Second-order bounds on the dipole moment μ_z of 3-chloroaniline

3-Chloroaniline, C₆H₆ClN, is the planar ring C(NH₂)–CH–C(Cl)–CH–CH–CH, numbered 1 to 6 in that order, with N7 on C1 and Cl8 on C3. The ring atoms lie on a circle in the yz plane, with z pointing from its centre to C1 and numbers increasing from +z towards +y, and outside bonds are radial (120° angles within substituents). It has C1–C2 = 1.41, C2–C3 = 1.39, C3–C4 = 1.40, C4–C5 = 1.40, C5–C6 = 1.39, C6–C1 = 1.41, C1–N7 = 1.38, C3–Cl8 = 1.75, N–H = 1.01 and C–H = 1.09 Å. Ĥ is the Coulomb Hamiltonian of 10 π electrons (56 more are frozen) in 8 orbitals: π₁² π₂² π₃² π₄² π₅² of Hartree–Fock (RHF) in cc-pVDZ, and the 3 virtual π combinations closest to the STO-3G space. Its rounded integrals define a finite-basis problem, not the continuum one. Energies are in Eh, with totals counted from E(RHF) = −744.675 Eh. The Fock levels are π₁ −0.551 (21% on C1), π₂ −0.496 (47% on Cl8), π₃ −0.432 (28% on Cl8), π₄ −0.338 (30% on C2), π₅ −0.291 (29% on C4), π₆ 0.229 (31% on C3), π₇ 0.247 (35% on C1) and π₈ 0.460 (20% on C1). Percentages are uncertified weights of orbitals on atoms and, below, of vectors in excitations i → a of the RHF determinant (only the largest are listed).

ψ is the lowest of 1176 ¹A′ states (in Cs), and A is the dipole moment μ_z, Σqz over all charges q, about the centre of nuclear charge (in D). Operators are projected on these states. Enclose ⟨A⟩ in ψ with a width quadratic in the error of the trial states φ: Ritz vectors in the Hartree–Fock determinant's Krylov spaces. A sharp floor under the second level may be used. Bounds are rounded outwards. Widths are taken from the printed bounds; other table entries, intermediate steps and diagnostics use unrounded values.

As exceptions, shares of the width and ratios quoted in the text come from the printed numbers. The bound s on the sine of φ's angle to ψ is rounded up.

The one-electron matrix of A has the rounded eigenvalues −13.55, −6.81, −3.49, −3.46, 3.16, 3.25, 6.6, 7.4, and the frozen electrons add 13.82. Filling the unrounded ones from either end with 5 pairs gives A₋ = −34.5 ≤ A ≤ A₊ = 47.8. The second ¹A′ level (47% π₅ → π₆), rounded down, is β = 0.172. A verified Cholesky factorization of Ĥ − β plus a rank-one term proves that only ψ lies below it (this step needs the whole matrix, and is not timed below). Let E and a be the means in φ, r = (Ĥ − E)φ, σ = ‖r‖ and f = (A − a)φ. By Temple and Eckart, the sine of φ's angle to ψ is at most s = σ/√(σ² + (β − E)²).

For x ⊥ φ, subtracting [Ĥ, |x⟩⟨φ| − |φ⟩⟨x|] from A leaves ⟨A⟩ unchanged since ψ is an eigenstate (the hypervirial theorem). In φ, the mean becomes a′ = a − 2⟨r, x⟩ and the spread ρ = ‖f − Kx‖, where K is Ĥ − E projected off φ. Splitting ψ along and across φ then puts ⟨A⟩ between a′ ∓ 2sρ + s²(A∓ − a′ ∓ 2σ‖x‖), and solving Kx ≈ f removes the term linear in s.

Krylov 6 has E = −0.0645 and σ = 0.006330, so s = 0.006330/√(0.006330² + 0.2365²) ≈ 0.0268. It has a = 2.7571, ‖f‖ = 6.276 and ⟨r, f⟩ = 0.00826. On f, K has mean 0.39814 and root mean square 0.40577, so the best multiple is x = (0.39814/0.40577²) f = 2.42 f, with ρ = 6.276×√(1 − (0.39814/0.40577)²) ≈ 1.21. With x minimizing ρ among m vectors f, Kf, …:
m | ms | ρ | ‖x‖ | a′ | 2sρ | lower | upper
0 | – | 6.28 | 0 | 2.7571 | 0.336 | 2.39 | 3.13
1 | 9 | 1.21 | 15.2 | 2.7171 | 0.0648 | 2.62 | 2.82
2 | 26 | 0.726 | 15.8 | 2.7138 | 0.0389 | 2.64 | 2.79
4 | 48 | 0.213 | 16.2 | 2.7088 | 0.0114 | 2.670 | 2.753
8 | 76 | 0.0274 | 16.2 | 2.7067 | 0.00146 | 2.678 | 2.741
16 | 110 | 0.000225 | 16.2 | 2.7065 | 1.20×10⁻⁵ | 2.679 | 2.739

At m = 8 the bounds are 2.7067 − 0.00146 − 0.000716×(37.21 + 0.21) and 2.7067 + 0.00146 + 0.000716×(45.09 + 0.21). The two terms in ρ are then 4.6% of the width, against 91% at m = 0. The last x is 56% π₅ → π₇ and 29% π₄ → π₆, and its largest contributions to a′ − a are −0.070 (π₅ → π₇) and 0.023 (π₄ → π₆).

Diagonalization gives 2.70670, from which these errors are counted. Each row uses the first m within 15% of its best width, and the last column divides its width by 0.100, the distance from RHF's 2.807 to the uncertified true 2.707 (A₋ or A₊ marks a bound no better than that):
φ | dimension | σ | s | error of a | of the last a′ | width at m = 0 | m used | lower | upper | relative width
RHF | 1 | 0.226 | 0.796 | 0.10 | 0.0044 | 77 | 1 | −31 | 42 | 730
Krylov 2 | 2 | 0.0938 | 0.383 | 0.11 | 0.0064 | 23 | 2 | −4 | 11 | 150
Krylov 4 | 4 | 0.0240 | 0.102 | 0.085 | −0.0019 | 3.5 | 4 | 2.26 | 3.24 | 9.8
Krylov 6 | 6 | 0.00633 | 0.0268 | 0.050 | −0.00025 | 0.74 | 8 | 2.678 | 2.741 | 0.63
Krylov 8 | 8 | 0.00304 | 0.0129 | 0.020 | −3.8×10⁻⁵ | 0.35 | 8 | 2.699 | 2.715 | 0.16
Krylov 12 | 12 | 0.000277 | 0.00118 | 0.0012 | −3.8×10⁻⁷ | 0.030 | 16 | 2.70665 | 2.70677 | 0.0012

From Krylov 2 to Krylov 12, s falls 320-fold, the plain width 770-fold and the corrected one 120000-fold. The RHF value, 2.806889, is first excluded by Krylov 6, and Krylov 12 proves that correlation in this space lowers ⟨A⟩ by 0.10011 to 0.10024 D. ⟨A⟩ is positive, as Krylov 4 is the first to prove. Of the uncertified shift, −0.100, changes of occupation (chiefly π₄ −0.067, π₅ −0.062, π₆ +0.077, π₇ +0.071 and π₈ +0.031) supply 0.127. The other −0.227 is off-diagonal, A_pq times the density matrix, with its largest terms from π₅–π₇ (2×3.86×(−0.0274) ≈ −0.21), π₄–π₆ (2×3.37×0.0220 ≈ 0.15) and π₃–π₅ (2×5.70×(−0.0123) ≈ −0.14).